Casimir bounds for Ni₁₁ as an 11-site fragment of the triangular lattice

All 11 sites are Ni²⁺ (s = 1). H = Σ J Sᵢ·Sⱼ over 14 bonds (model values, cm⁻¹):
J = 20 on 6–7, 6–10, 7–8, 8–9, 9–11
J = 10 on 1–2, 1–4, 2–4, 3–6, 4–7, 4–8, 5–9, 7–10, 8–11
Bound E₀, the lowest of its 177,147 energies, by splitting H into solvable pieces.

Bounds are rounded outwards (lower ones down, upper ones up). Gaps, the slack and its shares come from the printed numbers.

If H is a sum of pieces, E₀ is at least the sum of their lowest eigenvalues. S(A) sums the spins on the sites A, so S(A)² = Σ s(s+1) + 2Σ Sᵢ·Sⱼ. Two such spins of sizes a and b, coupled to c (written a ⊗ b → c), have S(A)·S(B) = [c(c+1) − a(a+1) − b(b+1)]/2. Images are under the 4 symmetries generated by (1 2) and (3 5)(6 9)(7 8)(10 11).

Minimizing each bond, E₀ ≥ −9×10×1×(1 + 1) − 5×20×1×(1 + 1) = −380. That would need S₄·S(1,2,7,8) = −4×2 = −8, below its minimum −5.

A star is a site with some of its neighbours. A linear program shares the couplings among stars:
  10 S₇·S(4,6,8,10) ≥ −10×1×(4 + 1) = −50; likewise S₈·S(4,7,9,11)
  10 S₆·S(3,7,10) ≥ −10×1×(3 + 1) = −40; likewise S₉·S(5,8,11)
  5 S₁·S(2,4) ≥ −5×1×(2 + 1) = −15; likewise S₂·S(1,4)
  5 S₄·S(1,2) ≥ −5×1×(2 + 1) = −15
  10 S₆·S₁₀ ≥ −10×1×(1 + 1) = −20; likewise S₉·S₁₁
Pairs in several pieces get their full J: 2×5 = 10 on 1–2, 1–4; 2×10 = 20 on 6–7, 6–10, 7–8 (and pairs equivalent by symmetry). So E₀ ≥ −2×50 − 2×40 − 2×15 − 15 − 2×20 = −265. No weights do better: ⟨Sᵢ·Sⱼ⟩ = −1.5 on 1–2, 1–4, 2–4; −1 on 3–6, 4–7, 4–8, 5–9, 6–7, 7–10, 8–9, 8–11; −2 on 6–10, 7–8, 9–11 obeys all such inequalities at this energy. But it makes S(1,2,4)² = 6 + 2×(−3×1.5) = −3, below its minimum 0.

Adding triangles:
  10 S₆·S(3,7,10) ≥ −10×1×(3 + 1) = −40; likewise S₉·S(5,8,11)
  5 S(1,2,4)² ≥ 0
  5 S(4,7,8)² ≥ 0
  5 S(6,7,10)² ≥ 0; likewise S(8,9,11)²
  10 S₇·S₈ ≥ −10×1×(1 + 1) = −20
Pairs in several pieces get their full J: 2×10 = 20 on 6–7, 6–10, 7–8 (and pairs equivalent by symmetry). Subtract the squares' s(s+1) terms, 60×2 = 120. So E₀ ≥ −2×40 − 20 − 120 = −220.

S(A)², S(B)² and S(A)·S(B) commute, so mixed pieces are solvable too, bonded or not:
  −5 S₃·S(6,7,10) + 2.5 S(6,7,10)² is least at 1 ⊗ 1 → 2: −5×1 + 2.5×2 = 0 [2 images]
  15 S₆·S(3,7,10) + 2.5 S(3,7,10)² is least at 1 ⊗ 3 → 2: 15×(−4) + 2.5×12 = −30 [2 images]
  5 S(1,2,4)² ≥ 0
  10 S₄·S(7,8) + 10 S(7,8)² is least at 1 ⊗ 1 → 0: 10×(−2) + 10×2 = 0
Pairs in several pieces get their full J: 15 − 5 = 10 on 3–6; 5 − 5 = 0 on 3–7, 3–10; 15 + 5 = 20 on 6–7, 6–10; 2×5 = 10 on 7–10 (and pairs equivalent by symmetry). Subtract the squares' s(s+1) terms, 65×2 = 130. So E₀ ≥ −2×30 − 130 = −190.

Any state's mean energy bounds E₀ from above. A collinear state with 2, 3, 7, 9, 10 down frustrates 1–4, 4–8, 7–10, 8–11 and gives −5×20 − 5×10 + 4×10 = −110. In a coupled state Sᵢ acts as gᵢS(A) (projection theorem), with g = 1 at first. Joining A to B adds the energy K times the product S(A)·S(B), where K = Σ J gᵢgⱼ over the bonds between them:
  Align S(3,7,10) to 3: g = 1/3, inner bonds 10×1 = 10.
  Align S(5,8,11) to 3: g = 1/3, inner bonds 10×1 = 10.
  S₁ with S₂, 1 ⊗ 1 → 1: product (2 − 2 − 2)/2 = −1, K = 10, energy −10; g scales by 1/2 and 1/2.
  S(3,7,10) with S₆, 3 ⊗ 1 → 2: product (6 − 12 − 2)/2 = −4, K = 10×(1/3) + 2×20×(1/3) = 50/3, energy −200/3; g scales by (12 − 4)/6 = 4/3 and −1/3.
  S(3,6,7,10) with S₉, 2 ⊗ 1 → 3: product (12 − 6 − 2)/2 = 2, K = 0, energy 0; g scales by (6 + 2)/12 = 2/3 and 1/3.
  S(3,6,7,9,10) with S(5,8,11), 3 ⊗ 3 → 0: product (0 − 12 − 12)/2 = −12, K = 20×(8/27)×(1/3) + 10×(1/3)×(1/3) + 2×20×(1/3)×(1/3) = 610/81, energy −2440/27.
  S(1,2) with S₄, 1 ⊗ 1 → 0: product (0 − 2 − 2)/2 = −2, K = 2×10×(1/2) = 10, energy −20.
So E₀ ≤ 2×10 − 10 − 200/3 − 2440/27 − 20 = −4510/27, with S = 0.

method | certified E₀ | relative gap to −177.26
14 bonds | ≥ −380.00 | 114%
+ 45 stars | ≥ −265.00 | 49%
+ 4 triangles | ≥ −220.00 | 24%
6 pieces as above | ≥ −190.00 | 7.2%
SDP, ⟨O†O⟩ ≥ 0 for O linear in the spins (26 moments, <0.1 s) | ≥ −235.01 | 33%
SDP, O quadratic (612 moments, 0.5 s) | ≥ −180.61 | 1.9%
collinear | ≤ −110.00 | 38%
coupled | ≤ −167.03 | 5.8%
matrix-product state (51 multiplets kept, S = 0, 1 s) | ≤ −177.26 | 0

Uncertified ⟨Sᵢ·Sⱼ⟩, averaged over images, in the matrix-product state (coupled state in brackets): −1.000 (−1.000) on 1–2, −0.983 (−1.000) on 1–4, −1.132 (−1.333) on 3–6, −0.119 (0.000) on 4–7, −1.078 (−1.333) on 6–7, −1.520 (−1.333) on 6–10, −1.626 (−1.185) on 7–8, 0.693 (1.000) on 7–10. The last split's slack, −177.26 + 190 = 12.74, divides among its pieces by how far their means in that state (from unrounded correlations) exceed their minima:
piece | mean | minimum | share with images
−5 S₃·S(6,7,10) + 2.5 S(6,7,10)² | 2.69 | 0 | 42%
10 S₄·S(7,8) + 10 S(7,8)² | 5.1 | 0 | 40%
15 S₆·S(3,7,10) + 2.5 S(3,7,10)² | −29.03 | −30 | 15%
5 S(1,2,4)² | 0.33 | 0 | 3%